Orientation of ¹³⁹La¹H in 500 kV/cm and 1000 GW/cm²

Treat ¹³⁹La¹H as a rigid linear rotor with B = 120 GHz. A static field of 500 kV/cm acts on its dipole of 2.4 D, and a nonresonant laser of 1000 GW/cm², polarized along that field, acts on its polarizability anisotropy of −6.2 Å³ (B3LYP/def2-TZVPPD). The coupling is 0.5034 GHz per D·kV/cm and 0.3163 GHz per Å³·GW/cm². In units of B, rounded, with constants dropped and nuclear spin ignored,

H = J² − 5.03 cos θ + 16.3 cos²θ,

where θ is the angle between axis and field. The angular momentum J has projection M = 3 on the field. Bound the lowest energy E in this sector, and its ⟨cos θ⟩. All claims are about this model, not about experiment.

Bounds, including derived ones and the tabulated min U and max U, are rounded outwards (lower ones down, upper ones up). Slacks come from the printed numbers.

Put c = cos θ and write the state's θ dependence as (1 − c²)^(3/2)f(c). Then H takes f to −(1 − c²)f″ + 8cf′ + (12 − 5.03c + 16.3c²)f. Dropping the derivatives gives E ≥ 11.61, from c = 0.154. The field-free state f = 1 has ⟨c⟩ = 0 and ⟨c²⟩ = 1/9, so E ≤ 13.8112.

For f = exp(∫W dc) the local energy is

U = 12 − 5.03c + 16.3c² + 8cW − (1 − c²)(W′ + W²),

and Barta's inequalities put E between its least and greatest values on [−1, 1]. The least is concave in W, so finding a good polynomial W is a convex problem.

W = 0.3 gives U = 11.91 − 2.63c + 16.39c², with minimum 11.80 at c = 0.08.

W = 0.46 − 1.573c gives U ≈ 13.3614 + 0.09716c − 0.11973c² − 1.44716c³ + 2.47433c⁴, with minima 13.3503 at c = −0.15 and 13.3504 at c = 0.44.

W = 0.4658 − 1.587c + 0.06c² gives U ≈ 13.37003 + 0.05485c − 0.3405c² − 0.68801c³ + 2.57087c⁴ − 0.19044c⁵ + 0.0036c⁶, with minima 13.3549 at c = −0.22 and 13.3556 at c = 0.36.

In the table, Ritz's upper bound uses a polynomial f of one degree more than W. Degree 25 gives E ≤ 13.38545468, which is 0.426 below the field-free state's energy. Slack is the distance from min U up to that bound, relative to 0.426. The moments are those of the dual optimum, an uncertified distribution on the lowest points of U.

degree of W | min U | slack | max U | Ritz | ⟨c⟩ | ⟨c²⟩ | time
0 | 11.8 | 372% | 31 | 13.56 | 0.077 | 0.006 | 30 ms
1 | 13.350 | 8.3% | 17.1 | 13.397 | 0.084 | 0.090 | 50 ms
2 | 13.354 | 7.4% | 16.5 | 13.3867 | 0.082 | 0.090 | 60 ms
3 | 13.3837 | 0.41% | 14.34 | 13.385527 | 0.082 | 0.092 | 90 ms
5 | 13.38533 | 0.029% | 13.64 | 13.38545485 | 0.082 | 0.092 | 100 ms
7 | 13.3854447 | 0.0023% | 13.447 | 13.38545468 | 0.082 | 0.092 | 200 ms

The state of degree 25 has ⟨c⟩ = 0.082 and ⟨c²⟩ = 0.092. Altogether 13.3854447 ≤ E ≤ 13.38545468, or about 1606 GHz for ¹³⁹La¹H. Ritz's bound is at least as close as Barta's in every row. The constant W = 5.03/8 would make U flat, and the bound exact, if the cos²θ coupling were W² ≈ 0.395 in place of −16.3.

E is concave in the coupling x = 5.03 of cos θ, with slope −⟨cos θ⟩. Lower bounds on either side (each from its own W), with the Ritz bound at x (rounded up), therefore enclose the slope. W of degree 0 gives E ≥ 11.8 at x = −4.97 and E ≥ 10.2 at 15.03, so (11.8 − 13.4)/10 ≤ ⟨cos θ⟩ ≤ (13.4 − 10.2)/10, or −0.16 ≤ ⟨cos θ⟩ ≤ 0.32. W of degree 1 gives E ≥ 13.52 at x = 2.03 and E ≥ 13.02 at 8.03, so (13.52 − 13.39)/3 ≤ ⟨cos θ⟩ ≤ (13.39 − 13.02)/3, or 0.043 ≤ ⟨cos θ⟩ ≤ 0.124. W of degree 7 gives E ≥ 13.387907 at x = 5 and E ≥ 13.382967 at 5.06, so (13.387907 − 13.385455)/0.03 ≤ ⟨cos θ⟩ ≤ (13.385455 − 13.382967)/0.03, or 0.0817 ≤ ⟨cos θ⟩ ≤ 0.0830. The mean dipole of ¹³⁹La¹H along the field is between 0.1960 and 0.1992 D.

Gaps and ratios use the printed bounds unless stated. Intermediate decimals and uncertified values are each rounded from full precision. The final lower bound is the table's at degree 7.